Bound states of a network with five attractive vertices and two leads

The wires are BC, CD, EG, GH of length 1; AB, BD, CE, EF of length 2. Half-infinite leads start at B and H. A continuous ψ has the energy ∫ψ′² + Σαψ(vertex)², with α = −1 at A, C, D, E and H; α = 0 at F; α = 2 at B and G. Count the levels λ = −κ² below the continuum, and bound them.

Bounds on λ and κ are rounded outwards (lower ones down, upper ones up), and for the supersolution κ coth κℓ is rounded down and κ/sinh κℓ up. Percentages and factors come from the printed bounds, and are rounded up.

For given vertex values, named after the vertices, the least energy is approached with ψ linear on the wires and nearly constant on the leads:

−A²/2 + 4B² + 3C²/2 + D²/2 + E² + F²/2 + 4G² − AB − 2BC − BD − 2CD − CE − EF − 2EG − 2GH
= −(1/2)(A + B)² + (1/2)(F − E)² + (9/2)(B − 2C/9 − D/9)² + (4/9)(D − 5C/2)² − (3/2)(C + E/3)² + (2/3)(E − 3G/2)² + (5/2)(G − 2H/5)² − (2/5)H².

With three negative squares, there are exactly three negative levels.

Cutting every wire at its midpoint lowers all levels, and forcing ψ = 0 at a vertex's neighbours raises the lowest. Either way, each attractive vertex is left at the centre of a star, whose κ solves one equation.

vertex | cut star | pinned star
A | κ[tanh(κ)] = 1, κ ≤ 1.2 | κ[coth(2κ)] = 1, κ ≥ 0.957
C | κ[2 tanh(κ/2) + tanh(κ)] = 1, κ ≤ 0.745 | unbound: Σ1/ℓ = 5/2 ≥ 1
D | κ[tanh(κ/2) + tanh(κ)] = 1, κ ≤ 0.888 | unbound: Σ1/ℓ = 3/2 ≥ 1
E | κ[tanh(κ/2) + 2 tanh(κ)] = 1, κ ≤ 0.67 | unbound: Σ1/ℓ = 2 ≥ 1
H | κ[1 + tanh(κ/2)] = 1, κ ≤ 0.739 | unbound: Σ1/ℓ = 1 ≥ 1

So −1.44 ≤ λ₁ ≤ −0.915.

For given vertex values, the least energy plus κ²∫ψ² is a quadratic form. Its matrix Q has the diagonal α + κ×(leads) + Σκ coth κℓ and the off-diagonals −κ/sinh κℓ. At κ = 0.98, (κ coth κℓ, κ/sinh κℓ) is (1.301, 0.857) for ℓ = 1; (1.019, 0.282) for ℓ = 2. Rounded down and applied to (50, 3, 2, 2, 1, 1, 1, 1), Q gives

A: 0.019×50 − 0.282×3 = 0.104
B: 6.319×3 − 0.282×(50 + 2) − 0.857×2 = 2.579
C: 2.621×2 − 0.857×(3 + 2) − 0.282×1 = 0.675
D: 1.320×2 − 0.282×3 − 0.857×2 = 0.08
E: 2.339×1 − 0.282×(2 + 1) − 0.857×1 = 0.636
F: 1.019×1 − 0.282×1 = 0.737
G: 4.602×1 − 0.857×(1 + 1) = 2.888
H: 1.281×1 − 0.857×1 = 0.424

Such a positive vector with no negative row (a supersolution) makes Q positive semidefinite, so λ₁ ≥ −0.9604. In general Q has one negative pivot for each level below −κ². Take the pivots from A to H.

At κ = 0.974 they are 0.014, 0.725, 1.59, 0.309, 2.13, 0.977, 4.24, 1.10, and at 0.973 the negative one is D's −3.9, so −0.9487 ≤ λ₁ ≤ −0.9467.
At κ = 0.52 they are −0.332, 5.48, 1.68, 0.093, 0.608, 0.378, 1.52, 0.0071, and at 0.519 the negative ones are A's −0.33 and H's −0.065, so −0.2704 ≤ λ₂ ≤ −0.2693.
At κ = 0.287 they are −0.446, 4.92, 1.41, −0.293, 1.43, 0.396, 3.10, 0.00052, and at 0.286 the negative ones are A's −0.45, D's −0.29 and H's −0.0010, so −0.08237 ≤ λ₃ ≤ −0.08179.

Against those upper bounds, κ² of the deepest cut stars overstates the binding energies by at most 53%, a factor of 3.0 and a factor of 6.8, and the supersolution, with κ set just above the numerical ground state's, overstates the first by at most 1.5%.

With R the inverse of the zero-energy form's matrix, changing one α by −1/Rᵥᵥ makes that form singular, and a level passes through zero.

vertex | α | Rᵥᵥ | the count becomes
A | −1 | −15/8 | 2 for α ≥ −7/15 ≈ −0.467
B | 2 | 1/8 | 4 for α < −6
C | −1 | −1/2 | 2 for α ≥ 1
D | −1 | −7/8 | 2 for α ≥ 1/7 ≈ 0.143
E | −1 | 3/2 | 4 for α < −5/3
F | 0 | 7/2 | 4 for α < −2/7 ≈ −0.286
G | 2 | 0 | 3 for every α
H | −1 | −5/2 | 2 for α ≥ −3/5